CH₃⁸⁺ as a kite: a lower bound from the local energy, built term by term

An electron moves around these fixed nuclei, with positions (x, y, z) in bohr:
  1: charge 6 at (0.013, 0, 0)
  2: charge 1 at (−1.247, 0, 0)
  3: charge 1 at (−0.827, 0.42, 0)
  4: charge 1 at (−0.827, −0.42, 0)
E is the ground-state energy. In atomic units, without the constant repulsion between the nuclei, H = −∇²/2 + V, where V is the sum over the nuclei of −(charge)/(distance from the nucleus). Write Δ for ∇².
A variational calculation with many Gaussians gives E ≈ −20.937 (computed). The task is to prove a lower bound without a basis set.

Terms that are alike share a coefficient, and are written as sums:
  Σ is over all the nuclei
  Σ_A is over nucleus 1
  Σ_B is over nucleus 2
  Σ_C is over nuclei 3 and 4
  Σ_K is over the pairs (2, 3) and (2, 4), 0.59 apart
  Σ_L is over the pair (3, 4), 0.84 apart
  Σ_M is over the pairs (1, 3) and (1, 4), 0.94 apart
  Σ_N is over the pair (1, 2), 1.3 apart
  Σ_T is over the triple (2, 3, 4)
  Σ_U is over the triple (1, 3, 4)
Inside a sum, a, b and d are the electron's distances from the first, second and third nucleus. So |∇a| = 1 and Δa = 2/a, and c = ∇a·∇b is the cosine of the angle between the directions to the two nuclei. Also r² = x² + y² + z².

The local energy of φ = exp(−S) is
  W = Hφ/φ = V + ΔS/2 − |∇S|²/2.
For any state ψ, integration by parts gives ⟨ψ|H − W|ψ⟩ = ∫|∇ψ − ψ∇φ/φ|²/2 ≥ 0, so E ≥ inf W (Barta's inequality). Here S must be finite inside the region. It may have cusps, but no kink across a surface, which would add a delta function to W. W is concave in the coefficients of S, so optimizing them is a convex problem with one constraint for each configuration, and only a few constraints are active. Adding a multiple of f to S changes W at the rate Δf/2 − ∇S·∇f. It can raise the best bound by at most its coefficient times the sum of these rates, weighted by the active constraints' Lagrange multipliers. Limits are for ε → 0⁺. Where W diverges, the constraint is that its leading coefficient is not negative, and the rates are those of that coefficient. The rates use the printed coefficients. Multipliers and optimized values are only computed. The multipliers add up to 1, apart from those where W diverges, and negligible ones are left out. “Proved” means that W ≥ the bound was verified for all configurations by interval arithmetic on boxes, with 1/r as a coordinate far away, and with each pole bounded through its coefficient. Proved bounds are rounded down, and the gaps and their percentages come from the bounds and E as printed.

Start with S = α Σ_A(a) + β Σ_B(a) + γ Σ_C(a), a product of orbitals on all the nuclei. W's poles at the nuclei must not be negative, so α ≥ 6, β ≥ 1 and γ ≥ 1. But far away all the ∇a are parallel, so |∇S|² tends to at least 81, and the best bound is only −81/2. S needs each cusp only near its own nucleus.

Each new term comes from a scan of simple ones, with additive constants sized from the variational calculation. Every candidate in turn is added, with all the coefficients roughly optimized, and one is picked by how close its bound comes to the computed E, with a penalty for a long formula. The other candidates shown are sampled afterwards, favouring those that gain, but leaving out any that beat it or nearly tie. Pairs of the candidates shown are tried too, though some may be skipped. A pair is kept only if it looks clearly better than those tried that include the term picked and have no tiny coefficient. The search also tries dropping a term that it added earlier. These tries are reported only when they are adopted.

Round 1. About 350 candidates are tried for a term δf, including these:
  f = Σ_L(ab/(0.2 + a + b)), Δf = Σ_L(2a/(b(0.2 + a + b)) + 2b/(a(0.2 + a + b)) + 2c/(0.2 + a + b) − 2a(2 + c)/(0.2 + a + b)² − 2b(2 + c)/(0.2 + a + b)² + 4ab(1 + c)/(0.2 + a + b)³).
  f = Σ_K(b/(0.5 + a)), Δf = Σ_K(2/(b(0.5 + a)) − 2b/(a(0.5 + a)²) − 2c/(0.5 + a)² + 2b/(0.5 + a)³).
  f = Σ_U(ln(a² + b² + d²)).
  f = Σ_N(a/(0.5 + b)), Δf = Σ_N(2/(a(0.5 + b)) − 2a/(b(0.5 + b)²) − 2c/(0.5 + b)² + 2a/(0.5 + b)³).
  f = Σ_L(ab/(0.05 + a + b)), Δf = Σ_L(2a/(b(0.05 + a + b)) + 2b/(a(0.05 + a + b)) + 2c/(0.05 + a + b) − 2a(2 + c)/(0.05 + a + b)² − 2b(2 + c)/(0.05 + a + b)² + 4ab(1 + c)/(0.05 + a + b)³).
  f = ln(Σ_A(exp(−3a)) + 0.7 Σ_B(exp(−3a)) + Σ_C(exp(−3a))).
  f = ln(Σ(exp(−5a))), for which, with m for the sum, ∇m = Σ((−5 exp(−5a))∇a), Δm = Σ((25 − 10/a) exp(−5a)) and Δf = Δm/m − |∇m|²/m².
With all the coefficients optimized again:
  f | best δ | bound
  Σ_L(ab/(0.2 + a + b)) | 4.1 | −22.11
  Σ_K(b/(0.5 + a)) | −0.68 | −33.41
  Σ_U(ln(a² + b² + d²)) | no gain (meaning under about 1% of what is left to gain)
  Σ_N(a/(0.5 + b)) | −1.0 | −33.06
  Σ_L(ab/(0.05 + a + b)) | 3.5 | −21.99
  ln(Σ_A(exp(−3a)) + 0.7 Σ_B(exp(−3a)) + Σ_C(exp(−3a))) | −0.49 | −21.44
  ln(Σ(exp(−5a))) | −0.25 | −21.22
Keep ln(Σ(exp(−5a))), so that S = α Σ_A(a) + β Σ_B(a) + γ Σ_C(a) + δ ln(Σ(exp(−5a))).
With δ = −0.25, γ = −0.04, β = 0.16 and α = 4.794, E ≥ −21.23 is proved, which leaves a gap of 0.29 to the computed E.
At the optimum, the active constraints are:
  (1) (−0.12, 0.22, 0), 0.26 from nucleus 1: multiplier 0.49
  (2) (0.115, 0, 0), 0.10 from nucleus 1: multiplier 0.35
  (3) (−0.18, 0, 0.19), 0.27 from nucleus 1: multiplier 0.12
  (4) (−1.08, 0.43, 0), 0.25 from nucleus 3: multiplier 0.04

Round 2. About 340 candidates are tried for a term ηf, including these:
  f = ln(0.5 Σ_A(exp(−6a)) + Σ_B(exp(−6a)) + Σ_C(exp(−6a))).
  f = Σ_N(ln(0.01 + (a − b)²)), Δf = Σ_N(4(a − b)/(a(0.01 + (a − b)²)) − 4(a − b)/(b(0.01 + (a − b)²)) + 4(1 − c)/(0.01 + (a − b)²) + 8(a − b)²(c − 1)/(0.01 + (a − b)²)²).
  f = ln(0.1 Σ_A(exp(−8a)) + Σ_B(exp(−8a)) + Σ_C(exp(−8a))).
One more from the sample is left out, because its weighted sum of rates is unreliable.
With all the coefficients optimized again:
  f | rates at (1), (2), (3), (4) | weighted sum | best η | bound
  ln(0.5 Σ_A(exp(−6a)) + Σ_B(exp(−6a)) + Σ_C(exp(−6a))) | 13.0, −21.2, 13.9, 11.9 | 1.1 | 0.29 | −21.098
  Σ_N(ln(0.01 + (a − b)²)) | 6.9, −14, 10, −22 | −1.2 | −0.0092 | −21.210
  ln(0.1 Σ_A(exp(−8a)) + Σ_B(exp(−8a)) + Σ_C(exp(−8a))) | 21, −29, 23, 18 | 3.6 | 0.032 | −21.137
Keep ln(0.5 Σ_A(exp(−6a)) + Σ_B(exp(−6a)) + Σ_C(exp(−6a))), so that S = α Σ_A(a) + β Σ_B(a) + γ Σ_C(a) + δ ln(Σ(exp(−5a))) + η ln(0.5 Σ_A(exp(−6a)) + Σ_B(exp(−6a)) + Σ_C(exp(−6a))).
With η = 0.29, δ = −0.607, γ = −0.04, β = 0.13 and α = 4.76, E ≥ −21.101 is proved, which leaves a gap of 0.16.
At the optimum, the active constraints are:
  (1) (−0.07, 0, 0.19), 0.21 from nucleus 1: multiplier 0.48
  (2) (0.115, 0, 0), 0.10 from nucleus 1: multiplier 0.25
  (3) (−0.02, 0.19, 0), 0.19 from nucleus 1: multiplier 0.2
  (4) (−0.29, 0.34, 0), 0.46 from nucleus 1: multiplier 0.05
  (5) (−1, 0.45, 0), 0.18 from nucleus 3: multiplier 0.02

Round 3. About 340 candidates are tried for a term ζf, including these:
  f = Σ_C(1/(0.1 + a²)), Δf = Σ_C(8a²/(0.1 + a²)³ − 6/(0.1 + a²)²).
  f = Σ_N(ln(a + b)), Δf = Σ_N(2/(a(a + b)) + 2/(b(a + b)) − 2(1 + c)/(a + b)²).
  f = ln(30 Σ_A(exp(−6a)) + Σ_B(exp(−6a)) + Σ_C(exp(−6a))).
  f = Σ_M(1/(a + b)), Δf = Σ_M(−2/(a(a + b)²) − 2/(b(a + b)²) + 4(1 + c)/(a + b)³).
  f = Σ_K(1/(a² + b²)), Δf = Σ_K(−12/(a² + b²)² + 8a²/(a² + b²)³ + 8b²/(a² + b²)³ + 16abc/(a² + b²)³).
  f = Σ_T(ln(a + b + d)).
  f = ln(Σ(1/(0.2 + a²))), for which, with m for the sum, ∇m = Σ((−2a/(0.2 + a²)²)∇a), Δm = Σ(8a²/(0.2 + a²)³ − 6/(0.2 + a²)²) and Δf = Δm/m − |∇m|²/m².
With all the coefficients optimized again:
  f | rates at (1), (2), (3), (4), (5) | weighted sum | best ζ | bound
  Σ_C(1/(0.1 + a²)) | −2.0, 18, −0.58, −24, −0.24 | 2.2 | 0.020 | −21.080
  Σ_N(ln(a + b)) | 0.39, −2.1, −0.47, −0.66, −1.9 | −0.50 | −0.15 | −21.043
  ln(30 Σ_A(exp(−6a)) + Σ_B(exp(−6a)) + Σ_C(exp(−6a))) | 6.66, −22.2, 4.70, 20.1, 4.68 | −0.31 | −0.044 | −21.088
  Σ_M(1/(a + b)) | 1.3, 6.7, 1.8, 0.80, 6.7 | 2.8 | 0.024 | −21.046
  Σ_K(1/(a² + b²)) | −1.3, 7.0, 0.56, −3.9, −8.1 | 0.88 | 0.0078 | −21.094
  Σ_T(ln(a + b + d)) | 1.6, −4.6, 0.43, 2.7, −0.77 | −0.18 | −0.11 | −21.089
  ln(Σ(1/(0.2 + a²))) | −0.69, −3.0, −0.94, 0.28, −0.96 | −1.3 | −0.022 | −21.083
Keep Σ_N(ln(a + b)), so that S = α Σ_A(a) + β Σ_B(a) + γ Σ_C(a) + δ ln(Σ(exp(−5a))) + η ln(0.5 Σ_A(exp(−6a)) + Σ_B(exp(−6a)) + Σ_C(exp(−6a))) + ζ Σ_N(ln(a + b)).
With ζ = −0.15, η = 0.37, δ = −0.75, γ = 0.04, β = 0.101 and α = 4.63, E ≥ −21.046 is proved, which leaves a gap of 0.11.
At the optimum, the active constraints are:
  (1) (−0.05, 0, 0.19), 0.20 from nucleus 1: multiplier 0.34
  (2) (0.15, 0, 0), 0.14 from nucleus 1: multiplier 0.32
  (3) (−0.11, 0, 0), 0.12 from nucleus 1: multiplier 0.22
  (4) (−1.72, 0, 0), 0.47 from nucleus 2: multiplier 0.08
  (5) (−0.22, 0.48, 0), 0.53 from nucleus 1: multiplier 0.04

Round 4. About 330 candidates are tried for a term κf, including these:
  f = Σ_L(ln(a + b)), Δf = Σ_L(2/(a(a + b)) + 2/(b(a + b)) − 2(1 + c)/(a + b)²).
  f = x²/(0.01 + r²), Δf = 2/(0.01 + r²) − 14x²/(0.01 + r²)² + 8r²x²/(0.01 + r²)³.
  f = Σ_B(√(0.1 + a²)), Δf = Σ_B(3/√(0.1 + a²) − a²/((0.1 + a²)√(0.1 + a²))).
  f = ln(Σ_A(exp(−8a)) + Σ_B(exp(−8a)) + 10 Σ_C(exp(−8a))).
  f = ln(0.03 Σ_A(exp(−12a)) + Σ_B(exp(−12a)) + Σ_C(exp(−12a))).
  f = ln(Σ_A(exp(−8a)) + Σ_B(exp(−8a)) + 5 Σ_C(exp(−8a))).
The rates are left out, because not all their weighted sums are reliable.
With all the coefficients optimized again:
  f | best κ | bound
  Σ_L(ln(a + b)) | no gain
  x²/(0.01 + r²) | −0.00037 | −21.035
  Σ_B(√(0.1 + a²)) | 0.12 | −21.035
  ln(Σ_A(exp(−8a)) + Σ_B(exp(−8a)) + 10 Σ_C(exp(−8a))) | 0.012 | −21.041
  ln(0.03 Σ_A(exp(−12a)) + Σ_B(exp(−12a)) + Σ_C(exp(−12a))) | −0.012 | −21.013
  ln(Σ_A(exp(−8a)) + Σ_B(exp(−8a)) + 5 Σ_C(exp(−8a))) | −0.059 | −21.012
Keep ln(Σ_A(exp(−8a)) + Σ_B(exp(−8a)) + 5 Σ_C(exp(−8a))), so that S = α Σ_A(a) + β Σ_B(a) + γ Σ_C(a) + δ ln(Σ(exp(−5a))) + η ln(0.5 Σ_A(exp(−6a)) + Σ_B(exp(−6a)) + Σ_C(exp(−6a))) + ζ Σ_N(ln(a + b)) + κ ln(Σ_A(exp(−8a)) + Σ_B(exp(−8a)) + 5 Σ_C(exp(−8a))).
With κ = −0.06, ζ = −0.15, η = 0.58, δ = −0.917, γ = 0.04, β = 0.095 and α = 4.575, E ≥ −21.014 is proved, which leaves a gap of 0.077.
At the optimum, the active constraints with the largest multipliers, apart from those where W diverges, are:
  (1) (0.17, 0, 0), 0.16 from nucleus 1: multiplier 0.34
  (2) (−0.02, 0, 0.22), 0.22 from nucleus 1: multiplier 0.31
  (3) (−0.11, 0, 0), 0.12 from nucleus 1: multiplier 0.18
  (4) (−0.34, 0, 0), 0.35 from nucleus 1: multiplier 0.1

Round 5. About 320 candidates are tried for a term νf, including these:
  f = Σ_U(ln(a + b + d)).
  f = ln(Σ_A(exp(−3a)) + Σ_B(exp(−3a)) + 0.1 Σ_C(exp(−3a))).
  f = ln(30 Σ_A(exp(−6a)) + Σ_B(exp(−6a)) + Σ_C(exp(−6a))).
  f = Σ_A(ln(0.5 + a)), Δf = Σ_A(2/(a(0.5 + a)) − 1/(0.5 + a)²).
With all the coefficients optimized again:
  f | best ν | bound
  Σ_U(ln(a + b + d)) | 0.097 | −21.000
  ln(Σ_A(exp(−3a)) + Σ_B(exp(−3a)) + 0.1 Σ_C(exp(−3a))) | −0.21 | −20.993
  ln(30 Σ_A(exp(−6a)) + Σ_B(exp(−6a)) + Σ_C(exp(−6a))) | −0.033 | −21.007
  Σ_A(ln(0.5 + a)) | −0.020 | −21.007
Keep ln(Σ_A(exp(−3a)) + Σ_B(exp(−3a)) + 0.1 Σ_C(exp(−3a))), so that S = α Σ_A(a) + β Σ_B(a) + γ Σ_C(a) + δ ln(Σ(exp(−5a))) + η ln(0.5 Σ_A(exp(−6a)) + Σ_B(exp(−6a)) + Σ_C(exp(−6a))) + ζ Σ_N(ln(a + b)) + κ ln(Σ_A(exp(−8a)) + Σ_B(exp(−8a)) + 5 Σ_C(exp(−8a))) + ν ln(Σ_A(exp(−3a)) + Σ_B(exp(−3a)) + 0.1 Σ_C(exp(−3a))).
With ν = −0.21, κ = −0.054, ζ = −0.15, η = 0.416, δ = −0.593, γ = 0.035, β = 0.097 and α = 4.633, E ≥ −20.995 is proved, which leaves a gap of 0.058.

So far, S = 4.633 Σ_A(a) + 0.097 Σ_B(a) + 0.035 Σ_C(a) − 0.593 ln(Σ(exp(−5a))) + 0.416 ln(0.5 Σ_A(exp(−6a)) + Σ_B(exp(−6a)) + Σ_C(exp(−6a))) − 0.15 Σ_N(ln(a + b)) − 0.054 ln(Σ_A(exp(−8a)) + Σ_B(exp(−8a)) + 5 Σ_C(exp(−8a))) − 0.21 ln(Σ_A(exp(−3a)) + Σ_B(exp(−3a)) + 0.1 Σ_C(exp(−3a)))
gives E ≥ −20.995. The gap is 0.28% of the binding energy, −E.

The search went further. Those steps are left out, as each gained little or was not proved, but they did lead to a better bound. The best one proved is E ≥ −20.987, which leaves a gap of 0.050, and comes from
  S = 4.5936 Σ_A(a) + 0.094 Σ_B(a) + 0.035 Σ_C(a) − 0.712 ln(Σ(exp(−5a))) + 0.545 ln(0.5 Σ_A(exp(−6a)) + Σ_B(exp(−6a)) + Σ_C(exp(−6a))) − 0.154 Σ_N(ln(a + b)) − 0.091 ln(Σ_A(exp(−8a)) + Σ_B(exp(−8a)) + 5 Σ_C(exp(−8a))) − 0.24 ln(Σ_A(exp(−3a)) + Σ_B(exp(−3a)) + 0.1 Σ_C(exp(−3a))) + 0.02 ln(Σ_A(exp(−8a)) + 30 Σ_B(exp(−8a)) + Σ_C(exp(−8a))).